Confining the equilibrium size of ¹Σ⁺ in two electrons on charges 5/4 and 3/4

Two electrons move in the continuum around fixed point charges: X(1) and X(2) are a distance R apart. In atomic units Ĥ = h₁ + h₂ + 1/r₁₂ + C/R, with h = −∇²/2 − (5/4)/r_X(1) − (3/4)/r_X(2). Here C/R is the centres' exact repulsion, so C is 0.9375. The point group is C∞v, of whose rotations about the z axis only multiples of 45° are used to sort the states. E(R) is the lowest level in ¹Σ⁺ (totally symmetric). Where is its minimum?

Bounds are rounded outwards (lower ones down, upper ones up), and each chord's constant term comes from its rounded slope. Gaps and percentages come from the printed numbers, and the gaps are rounded up.

At each size, h is replaced by certified lower bounds on its levels, and 1/r₁₂ by the smaller (Q r₁₂ Q)⁻¹ on a set Q of orbital pairs. That is Bazley's lower bound on E, and it also gives a ρ below the next level. A normalized ψ of K correlated Gaussians gives the upper bound λ, with residual r = (Ĥ − λ)ψ. For a shift c that makes Ĥ + c positive, (Ĥ − E)(Ĥ − ρ)/(Ĥ + c) ≥ 0. This weighted form of Temple's inequality puts E within the gap μ(ρ + c)/(ρ − λ) of λ, for a certified μ ≥ ⟨r|(Ĥ + c)⁻¹|r⟩, rounded up far enough to cover the rounding of λ. An uncertified scan with a small basis locates the well and guides the choice of sizes. At R = 1.42, where ρ = −0.841 and c = 4.24:

K | λ | weighted gap
8 | −1.275 | 0.0153·3.399/0.434 ≤ 0.120
16 | −1.2821 | 0.00296·3.399/0.4411 ≤ 0.0229
32 | −1.28323 | 0.000462·3.399/0.44223 ≤ 0.00356
64 | −1.283397 | 3.93×10⁻⁵·3.399/0.442397 ≤ 0.000302
128 | −1.2834103 | 2.82×10⁻⁶·3.399/0.4424103 ≤ 0.0000217
256 | −1.28341120 | 3.48×10⁻⁷·3.399/0.44241120 ≤ 0.00000268

The well's lowest upper bound is U = −1.28341120, at R = 1.42. Other sizes, each with its own c, can do with fewer Gaussians where they lie well above that:

R | Bazley | ρ | K | λ | weighted gap | best lower bound L | seconds
0.5 | −0.7087 | −0.057 | 8 | −0.668 | 0.0150·5.268/0.611 ≤ 0.130 | −0.7087 | 5.3
0.95 | −1.2432 | −0.705 | 32 | −1.21734 | 0.000388·3.809/0.51234 ≤ 0.00289 | −1.22023 | 5.9
1.22 | −1.2976 | −0.802 | 64 | −1.275212 | 3.39×10⁻⁵·3.53/0.473212 ≤ 0.000253 | −1.275465 | 5.8
1.34 | −1.3088 | −0.828 | 128 | −1.2822688 | 3.02×10⁻⁶·3.373/0.4542688 ≤ 0.0000225 | −1.2822913 | 9.8
1.388 | −1.3090 | −0.836 | 256 | −1.28323365 | 2.90×10⁻⁷·3.389/0.44723365 ≤ 0.00000220 | −1.28323585 | 39
1.408 | −1.3090 | −0.840 | 256 | −1.28338489 | 3.36×10⁻⁷·3.395/0.44338489 ≤ 0.00000258 | −1.28338747 | 36
1.415 | −1.3089 | −0.841 | 256 | −1.28340592 | 3.63×10⁻⁷·3.397/0.44240592 ≤ 0.00000279 | −1.28340871 | 33
1.42 | −1.3088 | −0.841 | 256 | −1.28341120 | 3.48×10⁻⁷·3.399/0.44241120 ≤ 0.00000268 | −1.28341388 | 33
1.426 | −1.3088 | −0.842 | 256 | −1.28340702 | 2.92×10⁻⁷·3.401/0.44140702 ≤ 0.00000225 | −1.28340927 | 32
1.432 | −1.3086 | −0.843 | 256 | −1.28339157 | 3.52×10⁻⁷·3.403/0.44039157 ≤ 0.00000272 | −1.28339429 | 29
1.45 | −1.3085 | −0.846 | 256 | −1.28328008 | 2.79×10⁻⁷·3.408/0.43728008 ≤ 0.00000218 | −1.28328226 | 34
1.5 | −1.3070 | −0.851 | 128 | −1.2824977 | 2.96×10⁻⁶·3.424/0.4314977 ≤ 0.0000235 | −1.2825212 | 9.6
1.63 | −1.3011 | −0.865 | 64 | −1.277856 | 4.12×10⁻⁵·3.26/0.412856 ≤ 0.000326 | −1.278182 | 7.5
2 | −1.2782 | −0.888 | 64 | −1.253605 | 4.66×10⁻⁵·3.124/0.365605 ≤ 0.000399 | −1.254004 | 7.2
3 | −1.1975 | −0.964 | 32 | −1.17894 | 0.000561·3.004/0.21494 ≤ 0.00785 | −1.18679 | 5.4
5.5 | −1.0938 | −1.041 | 8 | −1.076 | 0.0188·2.989/0.035 ≤ 1.606 | −1.0938 | 3.7
12 | −1.0688 | −1.012 | 8 | −1.0643 | 0.00669·3.11/0.0523 ≤ 0.3979 | −1.0688 | 2.7

Scaling lengths by R turns R²Ĥ into a kinetic energy plus R times a fixed potential, so R²E is concave and lies above its chords. Between sizes a and b, R²(E − U) is therefore at least its own chord less |U|(R − a)(b − R). Give each size with L > U the reach w = R√((L − U)/|U|), rounded down. By Cauchy–Schwarz, E stays above U between two sizes whose reaches add up to more than the step between them:

R | L − U | w | w + next w, against the step
0.5 | 0.57471120 | 0.334 | 0.544 > 0.45
0.95 | 0.06318120 | 0.21 | 0.3059 > 0.27
1.22 | 0.00794620 | 0.0959 | 0.1354 > 0.12
1.34 | 0.00111990 | 0.0395 | 0.0557 > 0.048
1.388 | 0.00017535 | 0.0162 | 0.02225 > 0.02
1.408 | 0.00002373 | 0.00605 | 0.00802 > 0.007
1.415 | 0.00000249 | 0.00197 | —
1.42 | −0.00000268 | no reach | —
1.426 | 0.00000193 | 0.00174 | 0.00693 > 0.006
1.432 | 0.00001691 | 0.00519 | 0.01969 > 0.018
1.45 | 0.00012894 | 0.0145 | 0.054 > 0.05
1.5 | 0.00089000 | 0.0395 | 0.1435 > 0.13
1.63 | 0.00522920 | 0.104 | 0.406 > 0.37
2 | 0.02940720 | 0.302 | 1.125 > 1
3 | 0.09662120 | 0.823 | 2.933 > 2.5
5.5 | 0.18961120 | 2.11 | 7.01 > 6.5
12 | 0.21461120 | 4.9 | —

For small R, uniting the centres and dropping the electrons' repulsion (1s², charge 2) gives E ≥ −4 + 0.9375/R, which is at least −0.88 up to R = 0.3. Its reach there is 0.168, and 0.502 > 0.2 joins it to R = 0.5. Over R ≤ 12, then, E is lowest between R = 1.415 and 1.426 (±0.39%), which proves a local minimum. The chords there, rounded down to R²E ≥ 2.58170334 − 3.64054866R and 2.59659185 − 3.65103352R, keep E above −1.2834158 and −1.2834176, so that minimum is in [−1.2834176, −1.28341120]. Reaching R = 12 from there costs at least 0.21461120. The minimum is between 0.22091120 and 0.2209176 below separated centres with one 1s electron on a charge 5/4 and one 1s electron on a charge 3/4 (−25/32 − 9/32 = −1.0625), a depth known to ±0.0014%. Bazley's bounds alone first exceed U at R = 0.95 and 2, going outwards.